Confining the equilibrium size of ¹A₁ in two electrons on three charges 1/2 (isosceles triangle with apex angle 90°)

Two electrons move in the continuum around fixed point charges: X(1) and X(3) are each a distance R from X(2), at an angle of 90°. In atomic units Ĥ = h₁ + h₂ + 1/r₁₂ + C/R, with h = −∇²/2 − (1/2)/r_X(1) − (1/2)/r_X(2) − (1/2)/r_X(3). Here C/R is the centres' exact repulsion, so C is 2·(1/4)/1 + (1/4)/1.414 ≈ 0.677. The point group is C2v, with X(1) at (0, 0.71, −0.24)R, X(2) at (0, 0, 0.47)R and X(3) at (0, −0.71, −0.24)R. E(R) is the lowest level in ¹A₁ (totally symmetric). Where is its minimum, with the shape held fixed?

Bounds are rounded outwards (lower ones down, upper ones up), C is rounded down in the bound for small R, and each chord's constant term comes from its rounded slope. Gaps and percentages come from the printed numbers, and the gaps are rounded up.

At each size, h is replaced by certified lower bounds on its levels, and 1/r₁₂ by the smaller (Q r₁₂ Q)⁻¹ on a set Q of orbital pairs. That is Bazley's lower bound on E, and it also gives a ρ below the next level. A normalized ψ of K correlated Gaussians gives the upper bound λ, with residual r = (Ĥ − λ)ψ. For a shift c that makes Ĥ + c positive, (Ĥ − E)(Ĥ − ρ)/(Ĥ + c) ≥ 0. This weighted form of Temple's inequality puts E within the gap μ(ρ + c)/(ρ − λ) of λ, for a certified μ ≥ ⟨r|(Ĥ + c)⁻¹|r⟩, rounded up far enough to cover the rounding of λ. An uncertified scan with a small basis locates the well and guides the choice of sizes. At R = 1.74, where ρ = −0.307 and c = 1.642:

K | λ | weighted gap
8 | −0.4547 | 0.00512·1.335/0.1477 ≤ 0.0463
16 | −0.45654 | 0.000837·1.335/0.14954 ≤ 0.00748
32 | −0.45684 | 0.000146·1.335/0.14984 ≤ 0.00131
64 | −0.456896 | 1.80×10⁻⁵·1.335/0.149896 ≤ 0.000161
128 | −0.4569018 | 1.90×10⁻⁶·1.335/0.1499018 ≤ 0.0000170
256 | −0.45690246 | 2.12×10⁻⁷·1.335/0.14990246 ≤ 0.00000189

The well's lowest upper bound is U = −0.45690246, at R = 1.74. Other sizes, each with its own c, can do with fewer Gaussians where they lie well above that:

R | Bazley | ρ | K | λ | weighted gap | best lower bound L | seconds
0.95 | −0.3753 | −0.166 | 16 | −0.36296 | 0.000776·1.852/0.19696 ≤ 0.00730 | −0.37026 | 13
1.47 | −0.4618 | −0.287 | 64 | −0.451205 | 1.35×10⁻⁵·1.463/0.164205 ≤ 0.000121 | −0.451326 | 22
1.66 | −0.4663 | −0.303 | 128 | −0.4565107 | 1.76×10⁻⁶·1.36/0.1535107 ≤ 0.0000156 | −0.4565263 | 31
1.714 | −0.4664 | −0.305 | 256 | −0.45687005 | 2.57×10⁻⁷·1.351/0.15187005 ≤ 0.00000229 | −0.45687234 | 75
1.729 | −0.4670 | −0.306 | 256 | −0.45689920 | 2.31×10⁻⁷·1.333/0.15089920 ≤ 0.00000205 | −0.45690125 | 71
1.74 | −0.4662 | −0.307 | 256 | −0.45690246 | 2.12×10⁻⁷·1.335/0.14990246 ≤ 0.00000189 | −0.45690435 | 74
1.745 | −0.4664 | −0.307 | 256 | −0.45689901 | 2.01×10⁻⁷·1.336/0.14989901 ≤ 0.00000180 | −0.45690081 | 74
1.762 | −0.4660 | −0.307 | 256 | −0.45686491 | 2.20×10⁻⁷·1.319/0.14986491 ≤ 0.00000194 | −0.45686685 | 69
1.83 | −0.4654 | −0.310 | 128 | −0.4564089 | 1.75×10⁻⁶·1.291/0.1464089 ≤ 0.0000155 | −0.4564244 | 30
2.1 | −0.4587 | −0.315 | 64 | −0.450874 | 1.79×10⁻⁵·1.193/0.135874 ≤ 0.000158 | −0.451032 | 20
3.4 | −0.4044 | −0.298 | 8 | −0.3983 | 0.00569·0.783/0.1003 ≤ 0.0445 | −0.4044 | 15
7 | −0.3134 | −0.268 | 8 | −0.3101 | 0.00454·0.616/0.0421 ≤ 0.0665 | −0.3134 | 14
15 | −0.2721 | −0.263 | 8 | −0.27168 | 0.000212·0.632/0.00868 ≤ 0.01544 | −0.2721 | 33

Scaling lengths by R turns R²Ĥ into a kinetic energy plus R times a fixed potential, so R²E is concave and lies above its chords. Between sizes a and b, R²(E − U) is therefore at least its own chord less |U|(R − a)(b − R). Give each size with L > U the reach w = R√((L − U)/|U|), rounded down. By Cauchy–Schwarz, E stays above U between two sizes whose reaches add up to more than the step between them:

R | L − U | w | w + next w, against the step
0.95 | 0.08664246 | 0.413 | 0.575 > 0.52
1.47 | 0.00557646 | 0.162 | 0.2096 > 0.19
1.66 | 0.00037616 | 0.0476 | 0.0615 > 0.054
1.714 | 0.00003012 | 0.0139 | 0.01671 > 0.015
1.729 | 0.00000121 | 0.00281 | —
1.74 | −0.00000189 | no reach | —
1.745 | 0.00000165 | 0.00331 | 0.01881 > 0.017
1.762 | 0.00003561 | 0.0155 | 0.0746 > 0.068
1.83 | 0.00047806 | 0.0591 | 0.2971 > 0.27
2.1 | 0.00587046 | 0.238 | 1.388 > 1.3
3.4 | 0.05250246 | 1.15 | 5.07 > 3.6
7 | 0.14350246 | 3.92 | 13.45 > 8
15 | 0.18480246 | 9.53 | —

For small R, uniting the centres and dropping the electrons' repulsion (1s², charge 3/2) gives E ≥ −2.25 + 0.6767/R, which is at least 0.00 up to R = 0.3. Its reach there is 0.3, and 0.713 > 0.65 joins it to R = 0.95. For large R, the lowest level of h is above −0.1923 at R = 15 and never falls on stretching (Lieb and Simon), so from there on E ≥ −0.3846 > U. Over all R, then, E is lowest between R = 1.729 and 1.745 (±0.46%). The chords there, rounded down to R²E ≥ 1.37604437 − 1.58584367R and 1.38354746 − 1.59015579R, keep E above −0.4569076 and −0.4569044, so that minimum is in [−0.4569076, −0.45690246]. The minimum is between 0.20690246 and 0.2069076 below separated centres with one 1s electron on a charge 1/2 and one 1s electron on another charge 1/2 (−1/8 − 1/8 = −0.25), a depth known to ±0.0012%. Other ways of breaking up, or of changing shape, may lie lower. Bazley's bounds alone first exceed U at R = 0.95 and 3.4, going outwards.